Young-diagram inequalities for the SU(3) four-leg tube

For each n ∈ ℤ, the sites aₙ, bₙ, cₙ and dₙ have three states (colours), P swaps two sites, and

H = Σₙ [−P(aₙ, aₙ₊₁) − P(bₙ, bₙ₊₁) − P(cₙ, cₙ₊₁) − P(dₙ, dₙ₊₁) + 2 [P(aₙ, bₙ) + P(aₙ, cₙ) + P(bₙ, dₙ) + P(cₙ, dₙ)]].

Bound the ground-state energy per cell, e, in exact rationals.

Bounds and percentage ranges are rounded outwards (lower ends down, upper ends up). The gap and percentages come from the printed bounds.

Averaged over n, let x = ⟨P(aₙ, aₙ₊₁) + P(bₙ, bₙ₊₁) + P(cₙ, cₙ₊₁) + P(dₙ, dₙ₊₁)⟩/4 and y = ⟨P(aₙ, bₙ) + P(aₙ, cₙ) + P(bₙ, dₙ) + P(cₙ, dₙ)⟩/4, so that e = −4x + 8y. A block here is two groups of sites, with one coupling inside each and one between them. The sum P(A) of all swaps in a group equals Σ(column − row) over the boxes of its Young diagram, which has at most three rows and is written by row lengths. The swaps across are P(A; B) = P(A ∪ B) − P(A) − P(B), and α⊗β → γ gives the diagrams of A, B and A ∪ B. A block's lowest level, averaged over its images under the lattice's symmetries, is a linear inequality on the means, and a linear program combines these.

Single bonds give x ≤ 1 and y ≥ −1, so e ≥ −4 − 8 = −12. Such blocks of three gain nothing in x and y alone.

Blocks of four sites:
- P(a₁, d₁; b₁, c₁) is least for [11]⊗[2] → [211], at −2 + 1 − 1 = −2, tied with [2]⊗[11] → [211] and [2]⊗[2] → [22], so y ≥ −1/2 (the last optimum had −1).
Then e = −4x + 8y ≥ −4 − 4 = −8. An optimal point is x = 1, y = −1/2. Such blocks of five or six gain nothing in x and y alone.

All two-group blocks of up to six among nine consecutive sites (ordered a₁, b₁, c₁, d₁, a₂, …), with 8 unknowns, stay at −8.

From above, take products of antisymmetrized blocks. A swap is −1 inside one, and between blocks its mean is the chance of equal colours. Periods of 1, 2 and 3 cells were searched.
- Single sites, repeated every cell: give colour 1 to a₁, d₁ and colour 2 to b₁, c₁. Then x = 1 and y = 0, so e ≤ −4.
- Pairs, repeated every cell: antisymmetrize a₁b₁ in colours {1, 2} and c₁d₁ in colours {1, 3}. Then x = 1/2 and y = (−2×1 + 2×1/4)/4 = −3/8, so e ≤ −5.
- Up to three sites: nothing lower was found.

Numerically, weighted clusters of 9 sites certify e ≥ −6.993 (0.8 s for the best cluster tried), and a matrix-product state of bond dimension 32 certifies e ≤ −6.668 (7 s). The gap between the rational bounds −8 and −5 is 3.00, about 37% of the best upper bound's depth below the infinite-temperature energy of 4/3. By the numerical bounds, the rational lower bound's own error is 33 to 45% of that gap.

The matrix-product state has x = 0.7823 and y = −0.4424 (uncertified). Its excess over −8 is the sum of each inequality's slack times its multiplier:

inequality | slack | multiplier | product
x ≤ 1 | 0.2177 | 4 | 0.8708
y ≥ −1/2 | 0.0576 | 8 | 0.4608

These products, from the rounded means, add up to 1.3316.